²⁶Al in the p1/2–s1/2–d5/2 shell model with a quadrupole force, spin 2

²⁶Al is modelled as seven protons and seven neutrons outside an inert ¹²C core, in the finite basis of the orbits 0p1/2, 1s1/2 and 0d5/2 at ε = 0, 3.1 and 3.9 MeV. They interact only through the force −0.4 MeV·(r₁r₂/b²)² P₂(cos θ₁₂) between distinct nucleons, for oscillator orbitals of length b. Bound E, the lowest of the 353 levels with spin I = 2 and either parity.

After allowing for any numerical error, bounds are rounded outwards (lower ones down, upper ones up). Gaps come from the printed numbers.

Diagonal elements of the interaction V, in MeV:
p1/2–p1/2, J = 0, 1: 0, 0
p1/2–s1/2, J = 0, 1: 0, 0 (T = 0) and 0, 0 (T = 1)
p1/2–d5/2, J = 2, 3: 0, 0 (T = 0) and 0, 0 (T = 1)
s1/2–s1/2, J = 0, 1: 0, 0
s1/2–d5/2, J = 2, 3: 0.16, −0.80 (T = 0) and −0.16, 0.80 (T = 1)
d5/2–d5/2, J = 0…5: −1.12, −0.74, −0.11, 0.46, 0.56, −0.40
Between J = 0 pairs in p1/2, s1/2, d5/2, V ≈ [0, 0, 0; 0, 0, −1.39; 0, −1.39, −1.12].

Average over all determinants of protons (p1/2)² (s1/2)² (d5/2)³, neutrons (p1/2)² (s1/2)² (d5/2)³. Pair counts times means of the unrounded V, isospin 0 then 1, are 6·(−0.400) + 18·0.400 for s1/2–d5/2 and 5.25·(−0.160) + 9.75·0.224 for d5/2–d5/2, with a mean of 0 for the other 52 pairs. With Σε = 35.8, this centroid, taken without regard to spin, is 41.94.

H is the sum over 91 pairs of V + (ε₁ + ε₂)/13, whose lowest eigenvalues, with their (J, T), are at least −1.495 (0⁺, 1), −0.949 (3⁺, 0), −0.825 (1⁺, 0), −0.372 (2⁺, 1), −0.001 (0⁺, 1) and −0.001 (1⁺, 0). So E ≥ 91·(−1.495) ≥ −136.05. By Yang's bound one pair state holds at most 14·8/(2·20) = 14/5 pairs, so filling the multiplets gives E ≥ (42/5)·(−1.495) + (98/5)·(−0.949) + (42/5)·(−0.825) + 42·(−0.372) + (42/5)·(−0.001) + (21/5)·(−0.001) ≥ −53.73.

Minimizing ⟨H⟩ over two-body density matrices that obey necessary conditions gives a lower bound. Coupled to good angular momentum, the matrix has 30 entries, with ⟨I²⟩ = 6 (which fixes the spin only on average). D, Q and G require ⟨O†O⟩ ≥ 0 for O = aa, a†a† and a†a, and T1 and T2 require ⟨O†O + OO†⟩ ≥ 0 for a†a†a† and a†a†a, in blocks labelled by the rank, parity and isospin of O. Where a row's optimum clearly violates a block not yet imposed, one is named.
conditions | blocks, largest size | E ≥ | gap | violated eigenvalue | time
D | 16, 3 | −92.32 | 1681% | G(0⁺, 1): −8.8 | 10 ms
DQ | 32, 3 | 17.50 | 224% | G(0⁺, 1): −1.1 | 30 ms
DG | 36, 3 | 27.11 | 97% | Q(3⁺, 0): −0.22 | 30 ms
DQG | 52, 3 | 29.08 | 71% | T2(3/2⁺, 1/2): −0.21 | 40 ms
+T1 | 75, 8 | 30.12 | 57% | T2(3/2⁺, 1/2): −0.21 | 70 ms
+T2 | 102, 24 | 32.47 | 26% | – | 0.2 s
From above, diagonalization in the better parity sector (774 states, 0.2 s) gives 34.40. So 32.47 ≤ E ≤ 34.40 MeV, with the lower bound from the +T2 row, whose own certificate isn't printed. Gaps to that upper bound are shares of 7.54 MeV, the trial state's gain below the centroid.

In the trial state, the DQG certificate's squares make up its gap of 5.32 MeV (G 83%, Q 17%). Of its 20 G blocks, these matter most. Listed, from unrounded values, are the lowest eigenvalue at the DQ optimum, the MeV lost if the block is dropped, and its squares' value in the trial state.
block | eigenvalue | loss | value
(0⁺, 1) | −1.14 | 4.1 | 1.38
(3⁺, 0) | −0.16 | 0.86 | 0.52
(1⁺, 1) | −0.21 | 0.75 | 0.82
(1⁺, 0) | −0.62 | 0.46 | 0.29
(3⁺, 1) | −0.32 | 0.38 | 1.37

The orbits' occupations (uncertified), and the number of pairs in the fullest J = 0 isotriplet:
optimum | p1/2 | s1/2 | d5/2 | pairs
DQ | 4.00 | 1.97 | 8.03 | 3.17
DQG | 4.00 | 2.44 | 7.56 | 3.00
+T1 | 4.00 | 2.73 | 7.27 | 3.00
+T2 | 4.00 | 2.89 | 7.11 | 3.00
diagonalization | 4.00 | 2.82 | 7.18 | 3.00

The lowest level of each of these spins, with the same H, has these two lower bounds and upper bound:
I | DQG | +T2 | E ≤
0 | 28.82 | 32.05 | 33.58
1 | 28.88 | 32.09 | 33.96
2 | 29.08 | 32.47 | 34.40
3 | 29.45 | 33.05 | 34.15
4 | 29.99 | 33.84 | 35.07
5 | 30.75 | 34.86 | 36.15
6 | 31.83 | 36.12 | 37.77
These figures can't order I = 1, 2 or 3 against I = 0. Above the I = 0 level, I = 4 lies at 0.26 to 3.02, I = 5 lies at 1.28 to 4.10 and I = 6 lies at 2.54 to 5.72 MeV. A mixture of the I = 0 and 3 trial states has the same ⟨I²⟩ as I = 2 and an energy of at most 33.87, so no further positivity condition could lift that spin's bound above that energy.